The hyperfine ground state of a colour centre with 29 nuclei

A spin 1, S₁, has H = Σ A S₁·I (model values, MHz) with 1 × ¹⁵N (I = 1/2, A = 40), 6 × ¹³C (I = 1/2, A = 30), 2 × ¹³C (I = 1/2, A = 24), 6 × ¹³C (I = 1/2, A = 20), 2 × ¹³C (I = 1/2, A = 10), 6 × ¹³C (I = 1/2, A = 6), 3 × ¹³C (I = 1/2, A = 4) and 3 × ¹³C (I = 1/2, A = 3). Bound the lowest energy E₀.

Bounds are rounded outwards (lower ones down, upper ones up), term by term in the sums for δ. Errors come from the printed bounds.

E₀ is at least the sum of the minima of H's parts, and for spins a ≤ b a dot product lies between −a(b+1) and ab. Nucleus by nucleus, E₀ ≥ −40×(1/2)×(1 + 1) − 6×30×(1/2)×(1 + 1) − 2×24×(1/2)×(1 + 1) − 6×20×(1/2)×(1 + 1) − 2×10×(1/2)×(1 + 1) − 6×6×(1/2)×(1 + 1) − 3×4×(1/2)×(1 + 1) − 3×3×(1/2)×(1 + 1) = −465.

Call the groups' total spins S₂ to S₉. A star of bonds has no sign problem, so by Perron–Frobenius the ground state has each at its largest size, K = 1/2 for S₂, 6×1/2 = 3 for S₃, 2×1/2 = 1 for S₄, 6×1/2 = 3 for S₅, 2×1/2 = 1 for S₆, 6×1/2 = 3 for S₇, 3×1/2 = 3/2 for S₈ and 3×1/2 = 3/2 for S₉. Lieb–Mattis gives its total spin, S = |1/2 + 3 + 1 + 3 + 1 + 3 + 3/2 + 3/2 − 1| = 27/2. The collinear state gives E₀ ≤ −1×(40×1/2 + 30×3 + 24×1 + 20×3 + 10×1 + 6×3 + 4×3/2 + 3×3/2) = −232.5, and group by group E₀ ≥ −40×(1/2)×(1 + 1) − 30×1×(3 + 1) − 24×1×(1 + 1) − 20×1×(3 + 1) − 10×1×(1 + 1) − 6×1×(3 + 1) − 4×1×(3/2 + 1) − 3×1×(3/2 + 1) = −349.5.

Slice the couplings into nested layers, each with one coupling to a sum of spins S(…):
  10 S₁·S₂ ≥ −10×(1/2)×(1 + 1) = −10
  6 S₁·S(2,3) ≥ −6×1×(7/2 + 1) = −27
  4 S₁·S(2,3,4) ≥ −4×1×(9/2 + 1) = −22
  10 S₁·S(2,3,4,5) ≥ −10×1×(15/2 + 1) = −85
  4 S₁·S(2…6) ≥ −4×1×(17/2 + 1) = −38
  2 S₁·S(2…7) ≥ −2×1×(23/2 + 1) = −25
  S₁·S(2…8) ≥ −1×1×(13 + 1) = −14
  3 S₁·S(2…9) ≥ −3×1×(29/2 + 1) = −46.5
So E₀ ≥ −267.5.

Split S₁ into 2 spins 1/2, and minimize each alone. For spin 1/2 and A > 0 the ground state has every group up and the central spin down, mixed with single flip-flops. Its energy is −ΣAK/2 − δ, where the secular equation reads δ = Σ A²K/(2ΣAK + 2δ − A). Here 2ΣAK = 465 and A²K = 40²×1/2 = 800, 30²×3 = 2700, 24²×1 = 576, 20²×3 = 1200, 10²×1 = 100, 6²×3 = 108, 4²×3/2 = 24, 3²×3/2 = 13.5. The right side falls with δ, so upper and lower bounds alternate, starting from half the largest A:
  δ ≤ 20 gives δ ≥ 800/465 + 2700/475 + 576/481 + 1200/485 + 100/495 + 108/499 + 24/501 + 13.5/502 ≥ 1.72 + 5.68 + 1.19 + 2.47 + 0.2 + 0.21 + 0.04 + 0.02 = 11.53
  δ ≥ 11.53 gives δ ≤ 800/448.06 + 2700/458.06 + 576/464.06 + 1200/468.06 + 100/478.06 + 108/482.06 + 24/484.06 + 13.5/485.06 ≤ 1.79 + 5.9 + 1.25 + 2.57 + 0.21 + 0.23 + 0.05 + 0.03 = 12.03
  δ ≤ 12.03 gives δ ≥ 800/449.06 + 2700/459.06 + 576/465.06 + 1200/469.06 + 100/479.06 + 108/483.06 + 24/485.06 + 13.5/486.06 ≥ 1.781 + 5.881 + 1.238 + 2.558 + 0.208 + 0.223 + 0.049 + 0.027 = 11.965
  δ ≥ 11.965 gives δ ≤ 800/448.93 + 2700/458.93 + 576/464.93 + 1200/468.93 + 100/478.93 + 108/482.93 + 24/484.93 + 13.5/485.93 ≤ 1.783 + 5.884 + 1.239 + 2.56 + 0.209 + 0.224 + 0.05 + 0.028 = 11.977
So E₀ ≥ −2×(465/4 + 11.977) = −256.454.

From above, couple spins of sizes a and b to c (a ⊗ b → c), step by step. In a coupled state Sᵢ acts as gᵢS(X) (projection theorem), with g = 1 at first. Joining X to Y adds the energy G times the product S(X)·S(Y), where G = Σ A gᵢgⱼ over the bonds between them:
  Align S(2,3,4,5) to 15/2: g = 1/15 for spin 1/2, 2/15 for spin 1 and 2/5 for spin 3.
  Align S(6,7,8,9) to 7: g = 1/7 for spin 1, 3/14 for spin 3/2 and 3/7 for spin 3.
  S₁ with S(2,3,4,5), 1 ⊗ 15/2 → 13/2: product (48.75 − 2 − 63.75)/2 = −8.5, G = 40×(1/15) + 30×(2/5) + 24×(2/15) + 20×(2/5) = 388/15, energy −3298/15; g scales by (2 − 8.5)/48.75 = −2/15 and 17/15.
  S(1…5) with S(6,7,8,9), 13/2 ⊗ 7 → 27/2: product (195.75 − 48.75 − 56)/2 = 45.5, G = 10×(−2/15)×(1/7) + 6×(−2/15)×(3/7) + 4×(−2/15)×(3/14) + 3×(−2/15)×(3/14) = −11/15, energy −1001/30.
So E₀ ≤ −3298/15 − 1001/30 = −7597/30, with S = 27/2.

Diagonalizing 44 states certifies −256.24 ≤ E₀ ≤ −256.23 MHz. Measured from the upper end, and relative to the 23.73 that it gains below the collinear state, the errors are 880% for nuclei, 393% for groups, 47% for layers, 0.94% for δ and 13% for the coupled state. At total Sᶻ = 27/2, ⟨Sᶻ⟩ ≈ −0.898 for S₁, 0.485 for S₂, 2.950 for S₃, 0.989 for S₄, 2.978 for S₅, 0.998 for S₆, 2.998 for S₇, 1.500 for S₈ and 1.500 for S₉.